The order of the levels of the Gaussian well

In the continuum in three dimensions, H = −∇² + V(r) (ħ = 1, mass ½), with V(r) = −60e^(−r²). A level's label starts with its number of radial nodes plus one. In what order do the lowest levels come, and how short a proof does each step have?

Bounds are rounded outwards (lower ones down, upper ones up), and each staircase's heights away from the curve that it bounds, sometimes with an extra margin. Gaps between levels come from the printed numbers.

At a fixed energy ε, the reduced radial function obeys w″ = Qw, with Q = ℓ(ℓ + 1)/r² + (V − ε). By Sturm's theorem its zeros count the sector's levels below ε, and raising Q can only remove zeros. So a staircase above Q can prove that one level is below ε, and a staircase below Q that the next is above. The table lists consecutive levels from a validated integration, with the running number of states, not counting spin. It then gives the gap to the next level, between the middles of their intervals and relative to the lower one's binding energy, a separating ε, and the fewest steps found for the two staircases, with at most 60 each and round radii.

level | E between | states | gap | ε | steps
1s | −38.70 and −38.69 | 1 | 33% | −32 | 4 + 2
1p | −25.91 and −25.90 | 4 | 38% | −21 | 8 + 5
2s | −15.99 and −15.98 | 5 | 9.9% | −15.2 | 37 + 29
1d | −14.41 and −14.40 | 10 | 51% | −11 | 9 + 8
2p | −7.124 and −7.123 | 13 | 38% | −5.3 | 22 + 18
1f | −4.450 and −4.449 | 20 | 58% | −3 | 14 + 19
3s | −1.881 and −1.880 | 21 | 77% | −1.2 | 29 + 29
2d | −0.4318 and −0.4317 | 26 | – | – | –

Two of these pairs of staircases are written out below. On a step of height ±k², let a be k times its length. Then y = w′/w becomes k(y + k tanh a)/(k + y tanh a) for +k², and k(y − k tan a)/(k + y tan a) for −k². w starts at zero, and the last step adds a zero if it's entered with y < −k. A wall is an infinitely high step, which starts w at zero or ends the count. Each row gives the radius where a step ends, its height (proved in interval arithmetic), a, the new y and the zeros so far. The proof itself uses unrounded a and y.

For 1d < −11, Q = 6/r² + 11 − 60e^(−r²), and a staircase above Q must give at least one zero:
r | height | a | y | zeros
0.205 | wall | – | ∞ | 0
0.32 | 96.3 | 1.129 | 12.11 | 0
0.41 | 15.5 | 0.3543 | 6.571 | 0
0.5 | −4 | 0.1800 | 3.885 | 0
0.78 | −11.7 | 0.9577 | −0.3739 | 0
0.93 | −7.3 | 0.4053 | −1.630 | 0
1.1 | −1.9 | 0.2343 | −2.729 | 0
1.35 | 4.6 | 0.5362 | −4.459 | 0
∞ | 11.9 | – | k ≈ 3.450 | 1

For 2p > −11, Q = 2/r² + 11 − 60e^(−r²), and a staircase below Q must give at most one zero:
r | height | a | y | zeros
0.16 | 30.6 | 0.8851 | 7.803 | 0
0.26 | −15.5 | 0.3937 | 3.383 | 0
0.81 | −28.2 | 2.921 | 5.339 | 1
0.97 | −17.1 | 0.6616 | 1.056 | 1
1.1 | −10.3 | 0.4172 | −0.3195 | 1
1.25 | −5.3 | 0.3453 | −1.208 | 1
1.45 | −0.3 | 0.1095 | −1.674 | 1
∞ | 4.6 | – | k ≈ 2.145 | 1

For 1f < −3, Q = 12/r² + 3 − 60e^(−r²), and a staircase above Q must give at least one zero:
r | height | a | y | zeros
0.27 | wall | – | ∞ | 0
0.39 | 111.83 | 1.269 | 12.39 | 0
0.47 | 30.37 | 0.4409 | 7.596 | 0
0.54 | 9.22 | 0.2126 | 5.402 | 0
0.61 | −0.67 | 0.05730 | 3.885 | 0
0.69 | −6.1 | 0.1976 | 2.578 | 0
0.89 | −9.02 | 0.6007 | 0.3279 | 0
0.97 | −7.66 | 0.2214 | −0.2875 | 0
1.05 | −6.03 | 0.1964 | −0.7947 | 0
1.15 | −3.91 | 0.1977 | −1.295 | 0
1.25 | −1.89 | 0.1375 | −1.708 | 0
1.4 | 0.68 | 0.1237 | −2.156 | 0
1.65 | 3.47 | 0.4657 | −2.710 | 0
∞ | 5.01 | – | k ≈ 2.238 | 1

For 3s > −3, Q = 3 − 60e^(−r²), and a staircase below Q must give at most two zeros:
r | height | a | y | zeros
0.22 | −57.1 | 1.662 | −0.6943 | 0
0.49 | −54.2 | 1.988 | 13.13 | 1
0.58 | −44.2 | 0.5983 | 3.665 | 1
0.64 | −39.9 | 0.3790 | 0.9333 | 1
0.7 | −36.9 | 0.3645 | −1.308 | 1
0.76 | −33.8 | 0.3488 | −3.727 | 1
1 | −30.7 | 1.330 | 15.13 | 2
1.1 | −19.1 | 0.4370 | 5.000 | 2
1.2 | −14.9 | 0.3860 | 2.248 | 2
1.25 | −11.3 | 0.1681 | 1.507 | 2
1.3 | −9.6 | 0.1549 | 0.9506 | 2
1.35 | −8.1 | 0.1423 | 0.5181 | 2
1.4 | −6.7 | 0.1294 | 0.1766 | 2
1.5 | −5.5 | 0.2345 | −0.3769 | 2
1.6 | −3.4 | 0.1844 | −0.7494 | 2
1.7 | −1.7 | 0.1304 | −0.9954 | 2
1.85 | −0.4 | 0.09487 | −1.242 | 2
2.05 | 1 | 0.2000 | −1.383 | 2
∞ | 2.1 | – | k ≈ 1.449 | 2